A particle in a wavy disc with the harmonics 1, 3 and 6

A hard wall follows (ρ cos t, ρ sin t), with ρ = 1 + 0.15 cos t + 0.1 cos 3t + 0.02 cos 6t. Bound the lowest eigenvalue λ of the continuum −∇² inside.

Bounds, including those on the sums u and v, are rounded outwards (lower ones down, upper ones up). Percentages come from the printed bounds.

The area is 1.01645π, so Faber–Krahn gives λ ≥ 5.689. In polar coordinates, these two sums solve −∇²ψ = k²ψ exactly, for k = 2.4 and 2.45:

u = J₀(2.4r) + 0.38 J₁(2.4r) cos θ − 0.03 J₂(2.4r) cos 2θ + 0.64 J₃(2.4r) cos 3θ − 0.33 J₄(2.4r) cos 4θ + 0.25 J₅(2.4r) cos 5θ + 1.7 J₆(2.4r) cos 6θ
v = J₀(2.45r) + 0.38 J₁(2.45r) cos θ − 0.03 J₂(2.45r) cos 2θ + 0.62 J₃(2.45r) cos 3θ − 0.32 J₄(2.45r) cos 4θ + 0.28 J₅(2.45r) cos 5θ + 1.2 J₆(2.45r) cos 6θ

Along the part of the wall that symmetry doesn't repeat, with each term rounded to three decimals and left out if that gives zero:

t | r | u on the wall | v on the wall
0° | 1.270 | −0.276 + 0.122 − 0.015 + 0.203 − 0.046 + 0.011 + 0.021 = 0.020 | −0.295 + 0.113 − 0.015 + 0.204 − 0.047 + 0.014 + 0.017 = −0.009
15° | 1.216 | −0.231 + 0.136 − 0.013 + 0.133 − 0.020 + 0.002 = 0.007 | −0.253 + 0.127 − 0.013 + 0.134 − 0.021 + 0.003 = −0.023
30° | 1.110 | −0.126 + 0.149 − 0.007 + 0.015 − 0.006 − 0.010 = 0.015 | −0.151 + 0.143 − 0.007 + 0.016 − 0.007 − 0.008 = −0.014
45° | 1.035 | −0.041 + 0.135 − 0.097 + 0.024 − 0.003 = 0.018 | −0.066 + 0.131 − 0.098 + 0.025 − 0.004 = −0.012
60° | 0.995 | 0.009 + 0.099 + 0.006 − 0.125 + 0.010 + 0.002 + 0.006 = 0.007 | −0.017 + 0.097 + 0.007 − 0.127 + 0.011 + 0.002 + 0.004 = −0.023
75° | 0.968 | 0.043 + 0.053 + 0.011 − 0.083 − 0.009 + 0.003 = 0.018 | 0.017 + 0.052 + 0.011 − 0.085 − 0.010 + 0.004 = −0.011
90° | 0.980 | 0.028 + 0.013 − 0.020 − 0.005 = 0.016 | 0.002 + 0.013 − 0.021 − 0.004 = −0.010
105° | 1.032 | −0.037 − 0.049 + 0.012 + 0.096 − 0.012 − 0.005 = 0.005 | −0.062 − 0.048 + 0.012 + 0.097 − 0.012 − 0.006 = −0.019
120° | 1.045 | −0.052 − 0.094 + 0.007 + 0.140 + 0.012 − 0.002 + 0.007 = 0.018 | −0.078 − 0.092 + 0.007 + 0.141 + 0.013 − 0.003 + 0.006 = −0.006
135° | 0.965 | 0.047 − 0.144 + 0.083 + 0.019 + 0.002 = 0.007 | 0.022 − 0.142 + 0.084 + 0.020 + 0.003 = −0.013
150° | 0.850 | 0.201 − 0.189 − 0.005 + 0.006 + 0.002 − 0.002 = 0.013 | 0.176 − 0.188 − 0.006 + 0.006 + 0.002 − 0.002 = −0.012
165° | 0.784 | 0.292 − 0.213 − 0.008 − 0.050 − 0.005 = 0.016 | 0.269 − 0.213 − 0.009 − 0.051 − 0.005 = −0.009
180° | 0.770 | 0.312 − 0.221 − 0.010 − 0.068 − 0.008 − 0.001 + 0.001 = 0.005 | 0.290 − 0.221 − 0.010 − 0.069 − 0.009 − 0.001 + 0.001 = −0.019

A fine grid with a bound on the second derivative proves u ≥ 0.0047 and v ≤ −0.0052 on the whole wall. As v(0) = 1, a nodal domain of v lies inside, so λ ≤ 2.45² = 6.0025. If u were negative somewhere inside, that nodal domain would have the level 2.4², and so by Faber–Krahn an area of at least 1.004π. For r ≤ 0.15, |Jₘ(x)| ≤ (x/2)ᵐ/m! gives u ≥ J₀(0.36) − 0.070 > 0. The remaining area 0.99395π is too small. So u is positive, and by Barta λ ≥ 2.4² = 5.76. Linear programs for the coefficients, which must leave a margin for the gaps in the grid, give:

highest order | lower | upper | gap/upper | time
0 | 3.58 | 9.76 | 63% | 0.2 s
1 | 4.55 | 6.78 | 33% | 0.3 s
2 | 4.59 | 6.75 | 32% | 0.4 s
4 | 5.75 | 5.98 | 3.8% | 0.4 s
7 | 5.81 | 5.94 | 2.2% | 0.7 s
11 | 5.861 | 5.888 | 0.46% | 0.7 s
17 | 5.8704 | 5.8787 | 0.14% | 1.4 s

The best lower bound, 5.8704, beats Faber–Krahn by 3.2%.